The dipole moment μ_z of SiN⁻ from energy bounds alone

SiN⁻ has a bond of 1.58 Å, with z pointing from Si to N. Ĥ is the Coulomb Hamiltonian of 10 electrons (12 more are frozen) in 8 orbitals: 5σ² 6σ² 7σ² 2π⁴ of Hartree–Fock (RHF) in aug-cc-pVDZ, and the 3 virtual combinations closest to the STO-3G space. Its rounded integrals define a finite-basis problem, not the continuum one. Energies are in mEh, with totals counted from E(RHF) = −343.328 Eh. The Fock levels are 5σ −775 (75% on N), 6σ −298 (52% on Si), 7σ −151 (55% on Si), 2π −124 (64% on N), 3π 455 (64% on Si) and 8σ 829 (67% on Si). Percentages are uncertified weights of orbitals on atoms and, below, of vectors in excitations i → a of the RHF determinant (only the largest are listed).

ψ is the lowest of 328 ¹A₁ states (in C₂v), and A is the dipole moment μ_z, Σqz over all charges q, about the centre of nuclear charge (in D). Operators are projected on these states. Enclose ⟨A⟩ in ψ from the concavity of the lowest energy of Ĥ + λA, using a sharp floor under the second level and these trial states, found anew at each λ in fixed orbitals: configuration interaction truncated by excitation rank. Bounds are rounded outwards. Widths are taken from the printed bounds; other table entries, intermediate steps and diagnostics use unrounded values.

As exceptions, the worked example's bounds on ⟨A⟩, its δ, each λ* and ratios quoted in the text come from the printed numbers. The Ritz bound U is rounded up, and Temple's L down.

Shell by shell, RHF gives 15.175 (frozen electrons) − 2×3.625 (5σ) − 2×0.882 (6σ) + 2×0.725 (7σ) − 4×2.706 (2π) ≈ −3.21. A's spectrum lies between A₋ = −24.2 and A₊ = 30.4. With ψ as a trial state, the lowest ¹A₁ level of Ĥ + λ(A + 3.2) obeys E₀(λ) ≤ E₀(0) + λ(⟨A⟩ + 3.2). So ⟨A⟩ is enclosed by a Ritz bound U ≥ E₀(0) and Temple's L = E − σ²/(β − E) ≤ E₀(±λ), where E and σ are a trial state's mean energy and spread. β is the second level (at λ = 0, 95% 2π → 3π) rounded down, and is proved by an untimed Cholesky factorization after lifting the lowest state. λ is in mEh per D.

CISDT (127 functions) has U = −93.9. At λ = 20, L = −106.87 − 81.477²/(194 + 106.87) ≈ −129.0, so ⟨A⟩ ≥ −3.2 + (−129.0 + 93.9)/20 ≈ −5.0. At λ = −50, L = −248.86 − 103.52²/(−20 + 248.86) ≈ −295.7, so ⟨A⟩ ≤ −3.2 + (−93.9 + 295.7)/50 ≈ 0.9.
λ | E | σ | β | L | ⟨A⟩
−100 | −667.5 | 154 | −507 | −815.0 | ≤ 4.1
−50 | −248.9 | 104 | −20 | −295.7 | ≤ 0.9
−20 | −122.6 | 129 | 132 | −187.8 | ≤ 1.5
−10 | −102.8 | 125 | 161 | −162.0 | ≤ 3.7
0 | −93.9 | 114 | 181 | −141.2 | –
5 | −93.4 | 106 | 187 | −133.9 | ≥ −11.2
10 | −95.4 | 98.2 | 192 | −129.1 | ≥ −6.8
20 | −106.9 | 81.5 | 194 | −129.0 | ≥ −5.0
50 | −197.1 | 75.4 | 153 | −213.4 | ≥ −5.6
100 | −539.9 | 122 | −314 | −605.9 | ≥ −8.4

Summed over excited states, the uncertified curvature −E₀″(0) is χ = 2×2.60²/427 (64% 2π → 3π) + 2×4.36²/734 (49% 7σ → 8σ) + 2×2.09²/758 (50% 6σ → 8σ) + 2×1.10²/1029 (64% 6σ 2π → 3π 8σ) + … ≈ 0.101. If the uncertainty δ = U − L(0) = 47.3 and χ stayed constant, ±λ would give a width of 2δ/λ + χλ, which is least, 6.2, at λ* = √(94.6/0.101) ≈ 31. Of the actual 5.9, rounding aside, about 62% comes from curvature, 31% from the errors of L and the rest from the error of U.

For each trial space, trying round λ in a range set by λ*, the excitation gap and A's spread, and with the width in units of 0.510, the distance from RHF's −3.212 to the uncertified true −2.702:
trial | dimension | ms each | δ | λ* | best λ tried | lower | upper | width
RHF | 1 | <0.1 | 790 | 130 | 50, −20 | A₋ | A₊ | 110
CISD | 44 | 0.2 | 71 | 37 | 50, −20 | −8 | 3 | 22
CISDT | 127 | 0.8 | 47 | 31 | 20, −50 | −5.0 | 0.9 | 12
CISDTQ | 251 | 3 | 5.1 | 10 | ±10 | −3.9 | −1.8 | 4.1
CISDTQ5 | 309 | 4 | 0.47 | 3.1 | ±2 | −3.01 | −2.32 | 1.4

From CISDT to CISDTQ5, δ shrinks 100-fold and the width 8.6-fold. The RHF value, −3.212, is first excluded by CISDTQ5, and that proves that correlation in this space raises ⟨A⟩ by 0.20 to 0.90 D. ⟨A⟩ is negative, as CISDTQ is the first to prove. Of the uncertified shift, 0.510, changes of occupation (chiefly 6σ −0.014, 7σ −0.018, 2π −0.120, 3π +0.134 and 8σ +0.028) supply 0.364. The other 0.146 is off-diagonal, A_pq times the density matrix, with its largest terms from 2π–3π (4×3.16×0.0198 ≈ 0.25) and 7σ–8σ (2×2.89×(−0.0126) ≈ −0.073).

Varying Si–N, with new orbitals but λ kept near its best value above, CISDTQ5 gives:
Si–N | RHF value | β − U | δ | λ | lower | upper
1.40 Å | −2.73 | 339 | 0.22 | ±2 | −2.52 | −2.14
1.58 Å | −3.21 | 281 | 0.47 | ±2 | −3.01 | −2.32
1.80 Å | −3.86 | 224 | 0.97 | ±5 | −3.7 | −2.5
2.10 Å | −4.76 | 169 | 1.8 | ±5 | −4.5 | −2.6
2.50 Å | −5.9 | 122 | 3.0 | ±5 | −5.7 | −2.6